Five quantum particles joined as a network of 6 bonds: bounds from springs

Five distinguishable particles of mass 1, except that numbers 2 and 3 have mass 2, move in the three-dimensional continuum at zero total momentum. They are bonded along 12, 14, 15, 23, 34, 45, and H = Σpᵢ²/2mᵢ + Σ_bonds v(r), with ħ = 1. Bound the ground-state energy E for v = −1/√r and v = r⁴.

Bounds are rounded outwards (lower ones down, upper ones up), and the constants in their formulas in the safe direction. Percentages come from the printed numbers.

If the kinetic energy is at least Σap², with each p conjugate to its bond, then E is at least the sum of the lowest levels e(a) of ap² + v. The naive split divides each particle's 1/2m equally among its bonds. Any springs kr²/2 on the bonds give a split that wastes nothing: if their ground state has ⟨r²⟩ = (3/2)D on a bond, then a = kD²/2 and p = Σₗ⟨rₗ·r⟩pₗ/⟨r²⟩ (optimized Hall–Post). In the tables D, a and e are rounded down in turn, and sums count each bond of a row. For k = 1 the normal modes' z = ω² solve (z − 1)(2z − 7)(2z² − 11z + 11) = 0, and are 1, 1.31, 3.50, 4.19, so Σω = ΣD ≈ 6.06.
bonds | naive a | D | a
12, 34 | 1/6 + 1/8 = 7/24 | 0.988995 | 0.489055
14 | 1/6 + 1/6 = 1/3 | 1.027241 | 0.527612
15, 45 | 1/6 + 1/4 = 5/12 | 1.105141 | 0.610668
23 | 1/8 + 1/8 = 1/4 | 0.847556 | 0.359175

For v = −1/√r, scaling gives e(a) ≥ −0.438042/a^(1/3). The best springs obey k ∝ 1/D^(5/4), solved by iteration (0.04 s) and rounded.
bond | naive e | e at k = 1 | tuned k | D | a | e
12 (×2) | −0.6606 | −0.5560 | 0.7 | 1.1817 | 0.4887 | −0.5562
14 | −0.6318 | −0.5421 | 0.61 | 1.3141 | 0.5266 | −0.5425
15 (×2) | −0.5865 | −0.5164 | 0.52 | 1.5003 | 0.5852 | −0.5237
23 | −0.6954 | −0.6163 | 1 | 0.8883 | 0.3945 | −0.5973
Summing over bonds gives E ≥ −3.8214 (naive), −3.3032 (k = 1) and −3.2996 (tuned k). Parabolas α + 0.0606 kr²/2 that touch v lie above it, so envelope theory gives Σα + (3/2)Σω ≤ −4.5267 + 7.3572 × √0.0606, and E ≤ −2.7155. A Gaussian with variances sD has ⟨H⟩ ≤ 1.8393/s − 4.8930/s^(1/4), so E ≤ −3.2032 at s = 1.72. Write it as exp(−ρ²/4s). Any function of this hyperradius ρ sees at most −0.61310∇² − 8.8628/√ρ in 12 dimensions, the operator that reproduces those terms, so E ≤ −3.2293. A sum of 50 Gaussians reaches −3.2652 (7.2 s).
Thus −3.2996 ≤ E ≤ −3.2652. Relative to the best upper bound, the three splits fall short by 17%, 1.2% and 1.1%, and the envelope misses by 17%. Tuning the springs closes 9% of the gap left at k = 1.

For v = r⁴, scaling gives e(a) ≥ 3.79967 a^(2/3). The best springs obey k ∝ D, solved by iteration (0.04 s) and rounded.
bond | naive e | e at k = 1 | tuned k | D | a | e
12 (×2) | 1.671 | 2.35858 | 0.93 | 1.028388 | 0.491775 | 2.36731
14 | 1.826 | 2.48097 | 0.95 | 1.050616 | 0.524302 | 2.47058
15 (×2) | 2.119 | 2.73494 | 1 | 1.111741 | 0.617984 | 2.75674
23 | 1.507 | 1.91992 | 0.82 | 0.918083 | 0.345579 | 1.87115
Summing over bonds gives E ≥ 10.913 (naive), 14.58793 (k = 1) and 14.58983 (tuned k). Parabolas α + 3.54 kr²/2 that touch v lie below it, so envelope theory gives Σα + (3/2)Σω ≥ −4.155 + 8.830 × √3.54, and E ≥ 12.458. A Gaussian with variances sD has ⟨H⟩ ≤ 2.2078/s + 98.007 s², so E ≤ 14.774 at s = 0.224. Functions of its hyperradius see at most −0.73594∇² + 0.58338 ρ⁴ in 12 dimensions, so E ≤ 14.706. A sum of 50 Gaussians reaches 14.640 (1.6 s).
Thus 14.58983 ≤ E ≤ 14.640. Relative to the best upper bound, the three splits fall short by 25%, 0.36% and 0.34%, and the envelope misses by 15%. Tuning the springs closes 4% of the gap left at k = 1.